Raising a lower bound with T1 and T2 operators, a few at a time: H₆²⁺ as a straight chain with spacing 1.75 Å

H₆²⁺, as a straight chain with spacing 1.75 Å. We keep all 4 electrons, in 6 atom-centred combinations of RHF/STO-6G orbitals. They are 1 = s(H1), 2 = s(H2), 3 = s(H3), 4 = s(H4), 5 = s(H5), 6 = s(H6).

Let a_p and b_p remove an up and a down electron from orbital p, and E_pq = a_p†a_q + b_p†b_q. Then H = Σ h_pq E_pq + ½ Σ (pq|rs) (E_pq E_rs − δ_qr E_ps) is defined by these rounded integrals, with h_pq = h_qp and (pq|rs) = (qp|rs) = (rs|pq). Any others are set to zero. That can drop small repulsion integrals, apart from their mean field, which we add to h. With that and the rounding, this H is only a model of the active space. Energies are in millihartree.
h11 = −1146, h22 = −1379, h33 = −1452, h44 = −1452, h55 = −1379, h66 = −1146, h12 = −79, h13 = 9, h14 = −1, h23 = −77, h24 = 10, h25 = −1, h34 = −76, h35 = 10, h36 = −1, h45 = −77, h46 = 9, h56 = −79
(11|11) = 785, (11|22) = 297, (11|33) = 151, (11|44) = 100, (11|55) = 75, (11|66) = 60, (22|22) = 796, (22|33) = 298, (22|44) = 151, (22|55) = 101, (22|66) = 75, (33|33) = 796, (33|44) = 298, (33|55) = 151, (33|66) = 100, (44|44) = 796, (44|55) = 298, (44|66) = 151, (55|55) = 796, (55|66) = 297, (66|66) = 785
(12|12) = 3, (23|23) = 3, (34|34) = 3, (45|45) = 3, (56|56) = 3
(11|12) = −7, (11|13) = 2, (11|23) = −3, (22|12) = −8, (22|23) = −8, (22|34) = −3, (33|12) = −4, (33|23) = −8, (33|34) = −8, (33|45) = −3, (44|23) = −3, (44|34) = −8, (44|45) = −8, (44|56) = −4, (55|34) = −3, (55|45) = −8, (55|56) = −8, (66|45) = −3, (66|46) = 2, (66|56) = −7

E₀ is the lowest energy of this finite-basis H for N↑ = 2 up and N↓ = 2 down electrons. Write u_p = a_p†a_p and d_p = b_p†b_p for the occupations. ⟨H⟩ is linear in the moments, the expectation values of normal-ordered products, which make up the reduced density matrices (RDMs). As H is real, we can take the state to be real, so that a product and its adjoint have the same moment. We also average every state over exchanging up and down, so that ⟨d1⟩ = ⟨u1⟩ and so on. Minimizing ⟨H⟩ over all values of the moments that meet a chosen set of necessary conditions is a semidefinite program, and gives a lower bound (the variational 2-RDM method, or bootstrap).

The N-representability conditions that we impose are:
- Sum rules: ⟨(N↑ − 2)X⟩ = ⟨(N↓ − 2)X⟩ = 0, where X is 1, a_p†a_q or b_p†b_q.
- The square O†O has ⟨O†O⟩ ≥ 0 for every real combination O of the operators in a chosen basis, so that their moment matrix ⟨A†B⟩ is positive semidefinite. It has a block for each way of changing N↑ and N↓, up to exchanging them: a†a (with b†b and 1), a†b, aa, ba, a†a†, a†b†, a and a†. Complete blocks give the P (pair), Q (hole pair) and G (particle–hole) conditions.

For a cubic operator O, the three-body terms cancel in the anticommutator {O†, O} = O†O + OO†, which we take as its square. So ⟨{O†, O}⟩ ≥ 0 is one more condition on the same moments (Erdahl). Cubic operators in the basis get blocks of their own, with entries ⟨{A†, B}⟩. The blocks are a†aa (with b†ba) and b†aa, which if complete give the T2 condition, and aaa and baa, which give T1.

This H is small enough to diagonalize, so we do that first. To make a trial state, we take the main kets of the exact lowest state, and optimize and round their amplitudes. This trial state, which we don't normalize, gives an upper bound. In its kets, pq creates the singlet pair a_p†b_q† + a_q†b_p†, and pp creates a_p†b_p†.
ψ = 50|23 45⟩ + 45|12 45⟩ + 45|23 56⟩ + 44|13 45⟩ + 44|23 46⟩ + 37|13 46⟩ + 33|12 46⟩ + 33|13 56⟩ + 33|22 45⟩ + 33|23 55⟩ + 27|13 55⟩ + 27|22 46⟩ − 20|15 34⟩ − 20|25 34⟩ − 20|26 34⟩ − 19|16 34⟩ − 16|15 33⟩ − 16|26 44⟩ + 14|12 35⟩ + 14|12 55⟩ + 14|22 55⟩ + 14|22 56⟩ + 14|24 56⟩ − 14|25 33⟩ − 14|25 44⟩ + 13|23 44⟩ + 13|33 45⟩ + 12|12 56⟩ + 12|13 44⟩ + 12|33 46⟩ − 11|15 44⟩ − 11|16 33⟩ − 11|16 44⟩ − 11|26 33⟩ + 10|12 44⟩ + 10|22 35⟩ + 10|24 55⟩ + 10|33 56⟩ + 9|14 25⟩ + 9|25 36⟩ + 8|22 44⟩ + 8|33 55⟩ + 7|12 36⟩ + 7|14 26⟩ + 7|14 56⟩ + 7|15 36⟩ + 6|11 45⟩ + 6|14 55⟩ + 6|22 36⟩ + 6|23 66⟩ − 5|15 23⟩ − 5|26 45⟩ + 4|11 46⟩ + 4|12 34⟩ + 4|13 66⟩ + 4|34 56⟩ + 3|11 35⟩ − 3|14 33⟩ − 3|16 23⟩ − 3|16 45⟩ + 3|24 66⟩ − 3|36 44⟩ − 2|24 33⟩ − 2|35 44⟩
Its energy is U ≈ −4654.346, and its correlation energy, counted from the determinant of its most occupied natural orbitals, is 204. The orbitals hold 0.48, 0.71, 0.81, 0.81, 0.71 and 0.48 electrons. By the gap we mean U minus the lower bound, and by a gain or loss a rise or fall of the lower bound. We also use E₀ to judge our progress and decide when to stop.

We start with every linear and quadratic operator in the basis. The bound is then −4675.16.

At each step we look for single operators or small groups that would rule out the current minimizer, and shortlist them, mainly by cheap estimates that use ψ. We try each candidate by solving again, and keep the one that raises the bound most per operator. Those that we show or work through are picked afterwards: the winner, and a sample that favours large gains and violations. Choices are made before rounding, and ties or very near ties are broken arbitrarily. Gains, losses and computed bounds follow from the rounded gaps, so a very small gain or loss shows as zero. Moments, matrix entries, weights and other diagnostics are each rounded from unrounded values, so they can disagree in the last digits, or show as zero when small. Numbers are computed in floating point unless they are called proved. Proved bounds are rounded outwards, and the windows between them come from the printed numbers, as do percentages. By the minimizer we mean the optimal moments, taken near their analytic centre if they aren't unique.

The dual solution is a certificate: it writes ⟨H⟩ as the bound plus nonnegative terms, such as weighted squares. A term's slack is its value in ψ, so the slacks add up to the gap and show where the bound, or ψ, falls short. In a tight certificate, an operator's square can therefore have a large weight only if the operator nearly annihilates ψ. A certificate's split into squares isn't unique, so squares that we quote in different places can come from different splits.

Step 1. The gap is 20.81. We try 11 candidates, and show 5.
Terms with most slack, taking at most one from each block: the square of u3 + u4 + d3 − 1.59 + … with weight 82 has 4.1; the square of a2†b2† − a5†b5† + 0.64 a1†b1† − 0.64 a6†b6† + … with weight 16 has 1.6; the square of a3†b4 + a4†b3 − 0.85 a3†b3 − 0.85 a4†b4 + … with weight 7.4 has 1.3.
The off-diagonal moments that lower the minimizer's energy most, relative to ψ, are ⟨a3†a4⟩ = 0.21 (0.16 in ψ; coefficient −304 in ⟨H⟩, counting every term with this moment), ⟨a1†a3⟩ = 0.12 (0.15 in ψ; coefficient 36 in ⟨H⟩) and ⟨a4†a6⟩ = 0.12 (0.15 in ψ; coefficient 36 in ⟨H⟩).
Gains from some candidates: b3a3a2, b3a4a3 and b4a4a3 → 0.48; b3a4a3 and b4a4a3 → 0.20; b3a4a3, b4a4a3 and b4a5a4 → 0.48; b5a5a4, b5a6a5 and b6a6a5 → 0.78; b5a6a4, b5a6a5 and b6a6a5 → 1.10.
A larger group can help where its members can't. So when progress is slow, we may also add many of a block's operators at once, and repeatedly drop those that the certificate needs least. Of the groups along the way that are small enough for one step (never over 14) and keep over 15% of the gain that the pruning starts with, we take the one that gains most per operator. Blocks that are hardly violated or lack fewer than four operators are left out. A dash means that the operators added gain too little to be worth pruning, or that pruning left no such group. In blocks a†aa, b†aa and baa the pruning starts from only 64 of the missing operators.
block | lowest eigenvalue if complete | missing operators | gain from all | group left by pruning | its gain | per operator
a†aa | −0.069 | 306 | 17.33 | – | – | –
b†aa | −0.055 | 90 | 9.07 | b1†a6a3, b1†a5a4, b1†a6a4, b2†a5a3, b2†a6a3, b3†a5a1, b3†a6a1, b3†a5a2, b3†a6a2, b4†a5a1, b4†a5a2, b4†a6a2, b5†a4a2, b6†a3a2 | 1.39 | 0.10
baa | −0.053 | 90 | 12.20 | b1a2a1, b2a2a1, b1a3a1, b2a3a1, b2a3a2, b3a3a2, b3a4a3, b4a4a3, b4a5a4, b5a5a4, b5a6a4, b6a6a4, b5a6a5, b6a6a5 | 6.42 | 0.46
We keep b1a2a1, b2a2a1, b1a3a1, b2a3a1, b2a3a2, b3a3a2, b3a4a3, b4a4a3, b4a5a4, b5a5a4, b5a6a4, b6a6a4, b5a6a5 and b6a6a5.

In tables, O combines the new operators, and perhaps some already in the basis, so that its square has a negative average at the minimizer.

Step 2. The gap is 14.39. We try 43 candidates, and show 7.
Slack in each block or other part of the certificate, leaving out any that rounds to zero: a†a 6.9, a†b 1.8, aa 0.9, ba 1.9, baa 2.9.
Terms with most slack: the square of u3 + u4 + d3 − 1.94 + … with weight 76 has 2.3; the square of b3a4a3 + b4a4a3 + 0.92 b2a2a1 + 0.92 b5a6a5 + … with weight 31 has 2.2.
Off the diagonal, the energy is lowered most by ⟨a3†a4⟩ = 0.189 (0.156 in ψ; coefficient −304 in ⟨H⟩), ⟨a1†a3⟩ = 0.139 (0.155 in ψ; coefficient 36 in ⟨H⟩) and ⟨a4†a6⟩ = 0.139 (0.155 in ψ; coefficient 36 in ⟨H⟩).
The minimizer has ⟨u6⟩ = 0.246 (0.241 in ψ) and ⟨u5⟩ = 0.357 (0.353 in ψ). For A = b5a6a5, B = b6a6a5, C = b4a6a5 and D = b5a6a4,
⟨{A†, A}⟩ = 1 − 2⟨u5⟩ − ⟨u6⟩ + ⟨u5u6⟩ + ⟨u5d5⟩ + ⟨u5d6⟩ = 0.16703
⟨{A†, B}⟩ = −⟨a5†a6⟩ + ⟨d5a5†a6⟩ + ⟨d6a5†a6⟩ = −0.18713, ⟨{B†, B}⟩ = 1 − ⟨u5⟩ − 2⟨u6⟩ + ⟨u5u6⟩ + ⟨u5d6⟩ + ⟨u6d6⟩ = 0.23786
⟨{A†, C}⟩ = −⟨a4†a5⟩ + ⟨d5a4†a5⟩ + ⟨d6a4†a5⟩ = −0.0551, ⟨{B†, C}⟩ = −⟨a4†a6⟩ + ⟨d5a4†a6⟩ + ⟨d6a4†a6⟩ = −0.0309, ⟨{C†, C}⟩ = 1 − ⟨u4⟩ − ⟨u5⟩ − ⟨u6⟩ + ⟨u4d5⟩ + ⟨u4d6⟩ + ⟨u5u6⟩ = 0.359
⟨{A†, D}⟩ = −⟨a4†a5⟩ + ⟨u6a4†a5⟩ + ⟨d5a4†a5⟩ = −0.1455, ⟨{B†, D}⟩ = ⟨a4†b5†b6a5⟩ = 0.1055, ⟨{C†, D}⟩ = ⟨a4†b5†b4a5⟩ = 0.1724, ⟨{D†, D}⟩ = 1 − ⟨u4⟩ − ⟨u5⟩ − ⟨u6⟩ + ⟨u4u6⟩ + ⟨u4d5⟩ + ⟨u5d6⟩ = 0.318
So O = A + 0.75B + 0.16C + 0.12D has ⟨{O†, O}⟩ = −0.00046, against 0.0037 in ψ.
Adding b4a6a5 gains 0.28.
Other candidates:
add | O | ⟨{O†, O}⟩ | in ψ | gain
b3a2a1 | b2a2a1 + 0.8 b1a2a1 + 0.16 b2a3a1 + 0.1 b3a2a1 + 0.1 b1a3a1 | −0.0013 | 0.0028 | 0.28
b3a4a1 | b2a2a1 + 0.8 b1a2a1 + 0.26 b2a3a1 + 0.2 b1a3a1 − 0.1 b3a4a1 | −0.0029 | 0.0052 | 0.25
b5a5a1, b6a5a1 | b5a6a5 + 0.77 b6a6a5 + 0.23 b5a6a4 + 0.14 b6a6a4 + 0.06 b6a5a1 + 0.04 b5a5a1 | −0.00028 | 0.0040 | 0.08
b2a4a2, b5a5a3 | (no short one found with round coefficients and a sizeable violation) | – | – | 0.62
b1a6a2, b2a6a2 | b2a2a1 + 0.77 b1a2a1 + 0.23 b2a3a1 + 0.14 b1a3a1 + 0.06 b1a6a2 + 0.04 b2a6a2 | −0.00028 | 0.0040 | 0.08
b4a6a3 | b5a6a5 + 0.8 b6a6a5 + 0.26 b5a6a4 + 0.2 b6a6a4 − 0.1 b4a6a3 | −0.0029 | 0.0052 | 0.25
We keep b2a4a2 and b5a5a3.

Step 3. The gap is 13.77. We try 44 candidates, and show 7.
Gains from some candidates: b3a2a1 → 0.16; b4a2a1 → 0.17; b4a4a2, b4a5a2 and b5a4a3 → 0.25; b3a5a2, b2a4a3 and b3a5a3 → 0.25; b2a4a3 → 0.12; b5a6a3 → 0.16; b3a6a5 → 0.17.
We again add many operators at once and prune them. In blocks a†aa, b†aa and baa the pruning starts from only 64 of the missing operators.
block | lowest eigenvalue if complete | missing operators | gain from all | group left by pruning | its gain | per operator
a†aa | −0.062 | 306 | 10.91 | – | – | –
b†aa | −0.043 | 90 | 5.28 | – | – | –
baa | −0.044 | 74 | 5.16 | b3a2a1, b2a4a1, b1a3a2, b4a4a2, b3a5a2, b4a5a2, b2a4a3, b5a4a3, b3a5a3, b5a6a3, b6a5a4, b4a6a5 | 2.17 | 0.18
We keep b3a2a1, b2a4a1, b1a3a2, b4a4a2, b3a5a2, b4a5a2, b2a4a3, b5a4a3, b3a5a3, b5a6a3, b6a5a4 and b4a6a5.

Step 4. The gap is 11.60. We try 43 candidates, and show 1.
add | O | ⟨{O†, O}⟩ | in ψ | gain
b1a4a3 | (no short one found with round coefficients and a sizeable violation) | – | – | 0.17
We keep b1a4a3, which takes three electrons from s(H1), s(H3) and s(H4).

Step 5. The gap is 11.43. We try 39 candidates, and show 1.
add | O | ⟨{O†, O}⟩ | in ψ | gain
b2a5a3 | (no short one found with round coefficients and a sizeable violation) | – | – | 0.15
We keep b2a5a3, which takes three electrons from s(H2), s(H3) and s(H5).

Step 6. The gap is 11.28. We try 35 candidates, and show 1.
add | O | ⟨{O†, O}⟩ | in ψ | gain
b6a4a3 | (no short one found with round coefficients and a sizeable violation) | – | – | 0.17
We keep b6a4a3, which takes three electrons from s(H3), s(H4) and s(H6).

Step 7. The gap is 11.11. We try 36 candidates, and show 1.
add | O | ⟨{O†, O}⟩ | in ψ | gain
b4a6a2 | (no short one found with round coefficients and a sizeable violation) | – | – | 0.15
We keep b4a6a2, which takes three electrons from s(H2), s(H4) and s(H6).

Step 8. The gap is 10.96. We try 39 candidates, and show 1.
add | O | ⟨{O†, O}⟩ | in ψ | gain
b6a5a3 | (no short one found with round coefficients and a sizeable violation) | – | – | 0.15
We keep b6a5a3, which takes three electrons from s(H3), s(H5) and s(H6).

At steps 2 and 4 we also tried adding many operators at once and pruning them, but got no better small group. With 33 operators added, the bound is −4665.16 and the gap is 10.81. We stop here, after trying two more steps and undoing them, because they gain little per operator. The first one's best candidate, b1a4a2, would gain only 0.13. Adding many operators at once and pruning them gives no better small group.

Gains from completing one block: a†aa → 8.21; b†aa → 3.27; aaa → 0.00; baa → 2.20.
Completing every cubic block would leave a gap of 2.396.

To see which of the first 7 choices still matter, we take each out of the final basis in turn:
operators | gain when added | loss if removed now
b1a2a1, b2a2a1, b1a3a1, b2a3a1, b2a3a2, b3a3a2, b3a4a3, b4a4a3, b4a5a4, b5a5a4, b5a6a4, b6a6a4, b5a6a5, b6a6a5 | 6.42 | 10.00
b2a4a2, b5a5a3 | 0.62 | 0.63
b3a2a1, b2a4a1, b1a3a2, b4a4a2, b3a5a2, b4a5a2, b2a4a3, b5a4a3, b3a5a3, b5a6a3, b6a5a4, b4a6a5 | 2.17 | 2.65
b1a4a3 | 0.17 | 0.24
b2a5a3 | 0.15 | 0.21
b6a4a3 | 0.17 | 0.17
b4a6a2 | 0.15 | 0.18

The sum-of-squares certificate for the conditions that we chose, rounded to rational numbers and verified in exact arithmetic, proves E₀ ≥ −4665.17. These are some of its main squares:
weight | operator | slack
114 | u4 + 0.97 d4 + 0.79 d5 − 1.91 + … | 1.1
57 | u3 + 0.93 d3 + 0.67 d2 − 0.86 + … | 0.8
107 | b2a2a1 + 0.73 b1a2a1 + 0.51 b5a6a5 + 0.39 b6a6a5 + … | 0.6
71 | b5a6a5 + 0.73 b6a6a5 + 0.32 b6a6a4 + 0.32 b5a6a4 + … | 0.5
54 | b4a4a3 + 0.97 b3a4a3 + 0.28 b5a4a3 − 0.27 b4a5a4 + … | 1.5
19 | b4a5a4 + 0.97 b3a3a2 + 0.97 b5a5a4 + 0.95 b2a3a2 + … | 0.8
To see why b2a2a1 and b1a2a1 go together, note that (b2a2a1)†|13 45⟩ = −(b1a2a1)†|23 45⟩. These kets have amplitudes 44 and 50 in ψ, so they cancel in the adjoint of b2a2a1 + 0.88 b1a2a1. Its square averages to 0.022 in ψ, against 0.18 for b2a2a1 alone.
Note that (b5a6a5)†|23 46⟩ = −(b6a6a5)†|23 45⟩. These kets have amplitudes 44 and 50 in ψ, so they cancel in the adjoint of b5a6a5 + 0.88 b6a6a5. Its square averages to 0.022 in ψ, against 0.18 for b5a6a5 alone.

With the trial state, we have proved −4665.17 ≤ E₀ ≤ −4654.34, a window of 10.83, or 5.3% of ψ's correlation energy. Our earlier diagonalization gave E₀ ≈ −4655.74, so the lower bound is off by 9.43 and the upper by 1.40.